An electron around a charged core in a ring with a magnetic field: local-energy bounds

In effective atomic units, H = ½(−i∇ + A)² − 1/r acts in the 2D continuum region 2 < r < 6, with ψ = 0 on both walls. The vector potential A_φ = 0.125r describes a uniform field B = 0.25. States go as e^(imφ). Bound E, the lowest level with m = −1, from both sides. Levels are counted within that sector.

Bounds, including intermediate ones, are rounded outwards (lower ones down, upper ones up). Gaps and shortfalls come from the printed numbers.

Here ½(m/r + A_φ)² = 0.5/r² − 0.125 + 0.0078125r². Since −1/r − 0.125 + 0.0078125r² ≥ −0.595, and the lowest level without it is at least 0.3344, E ≥ −0.2606. The terms −0.125 + 0.0078125r² are at least −0.0939. Removing the walls at r = 2 and 6 lowers every level, to the Coulomb level n = 1 + 1/2 = 3/2, so E ≥ −1²/(2·1.5²) − 0.0939 ≥ −0.3162. A share 0.82 of the kinetic energy holds −1/r above its level n = 3/2, −(2/9)/0.82. The other 0.18 sees the empty cavity, whose lowest level exceeds 0.3344, so E ≥ 0.18·0.3344 − (2/9)/0.82 − 0.0939 ≥ −0.3048.

Put r = 2 + 4x and write the radial function as f(x). On 0 < x < 1,
  Hf = [−(1 + 4x + 4x²)f″ − (2 + 4x)f′ − (15 + 40x − 8x² − 32x³ − 16x⁴)f]/(32 + 128x + 128x²).
The boundary conditions are f(0) = 0 and f(1) = 0. If f > 0 inside, E lies between the extremes of the local energy e = Hf/f (Barta). For e to stay finite, f needs f″(0) = −2f′(0) and f″(1) = −(2/3)f′(1).

For f = a₀ + a₁x + a₂x² + a₃x³ + a₄x⁴ that means a₀ = 0, a₁ + a₂ = 0, a₀ + a₁ + a₂ + a₃ + a₄ = 0 and a₁ + 5a₂ + 12a₃ + 22a₄ = 0, so f = 5x − 5x² − 2x³ + 2x⁴ = x(1 − x)(5 − 2x²). Then e = (−23 − 32x + 198x² + 240x³ + 64x⁴ − 64x⁵ − 32x⁶)/(160 + 640x + 576x² − 256x³ − 256x⁴), which is least at x = 0 and greatest at x = 1, so −0.14375 ≤ E ≤ 0.40625.

Degree 5 allows:
  f = x(1 − x)(7 − 8x² + 4x³) = 7x − 7x² − 8x³ + 12x⁴ − 4x⁵,
  f′ = 7 − 14x − 24x² + 48x³ − 20x⁴,
  f″ = −14 − 48x + 144x² − 80x³,
  (32 + 128x + 128x²)·Hf = −x + 33x² + 152x³ − 100x⁴ − 196x⁵ − 112x⁶ + 224x⁷ + 64x⁸ − 64x⁹,
  e = (−1 + 32x + 184x² + 84x³ − 112x⁴ − 224x⁵ + 64x⁷)/(224 + 896x + 640x² − 896x³ − 512x⁴ + 512x⁵).
Expand both polynomials in x^j(1 − x)^(7 − j):
j | numerator | denominator | ratio
0 | −1 | 224 | −0.004
1 | 25 | 2464 | 0.010
2 | 355 | 10720 | 0.033
3 | 1449 | 23584 | 0.061
4 | 2669 | 28064 | 0.095
5 | 2243 | 18144 | 0.124
6 | 657 | 6048 | 0.109
7 | 27 | 864 | 0.031
The denominators are positive, so f has no other zero and e is a weighted mean of the ratios. Rows 0 and 5, rounded outwards, prove −0.005 ≤ E ≤ 0.124.

Degree 6 does better:
  f = x(1 − x)(15 − 23x² + 18x³ − 4x⁴) = 15x − 15x² − 23x³ + 41x⁴ − 22x⁵ + 4x⁶,
  f′ = 15 − 30x − 69x² + 164x³ − 110x⁴ + 24x⁵,
  f″ = −30 − 138x + 492x² − 440x³ + 120x⁴,
  (32 + 128x + 128x²)·Hf = 33x + 63x² + 37x³ − 99x⁴ − 62x⁵ − 404x⁶ + 608x⁷ − 16x⁸ − 224x⁹ + 64x¹⁰,
  e = (33 + 96x + 133x² + 34x³ − 28x⁴ − 432x⁵ + 176x⁶ + 160x⁷ − 64x⁸)/(480 + 1920x + 1184x² − 2368x³ − 768x⁴ + 1792x⁵ − 512x⁶).
Expand both polynomials in x^j(1 − x)^(8 − j):
j | numerator | denominator | ratio
0 | 33 | 480 | 0.0688
1 | 360 | 5760 | 0.0625
2 | 1729 | 28064 | 0.0616
3 | 4696 | 71936 | 0.0653
4 | 7807 | 105952 | 0.0737
5 | 7664 | 92800 | 0.0826
6 | 3987 | 48096 | 0.0829
7 | 1008 | 13824 | 0.0729
8 | 108 | 1728 | 0.0625
Rows 2 and 6 prove 0.0616 ≤ E ≤ 0.0829. Subdivision sharpens that to 0.0625 ≤ E ≤ 0.0777, with e least at x = 1.

The next level in the sector is Δ ≈ 0.932 higher. Polynomials fitted to flatten e about a numerical solution's energy, checked exactly, give:
degree | lower | upper | gap/Δ | seconds
6 | 0.0682 | 0.0775 | 0.010 | 0.008
8 | 0.07187 | 0.07231 | 4.7e-4 | 0.01
10 | 0.072052 | 0.072103 | 5.5e-5 | 0.01
12 | 0.0720733 | 0.0720804 | 7.6e-6 | 0.02
15 | 0.07207664 | 0.07207687 | 2.5e-7 | 0.03

At E ≈ 0.07208 the eigenfunction's series begins x − x² − 1.55x³ + 2.55x⁴ − 0.609x⁵, and f/15 begins x − x² − 1.53x³ + 2.73x⁴ − 1.47x⁵. The printed f of degree 6 has ⟨r⟩ ≈ 3.876, against 3.870 for the eigenfunction (both uncertified). Its bounds are 0.016 Δ apart, while its mean energy is only 1.9e-5 Δ above E (from unrounded values). The comparison bounds fall short of the best upper bound by 0.36 Δ (potential's minimum), 0.42 Δ (free atom) and 0.40 Δ (shared kinetic energy).

Local-energy bounds on the same level with ∂ψ/∂r = −σψ at r = 6:
σ | lower | upper
0 | −0.08981 | −0.08980
0.2 | −0.05709 | −0.05708
2 | 0.03047 | 0.03048
∞ (ψ = 0) | 0.07207 | 0.07208
The level crosses zero between σ = 0.2 and 2.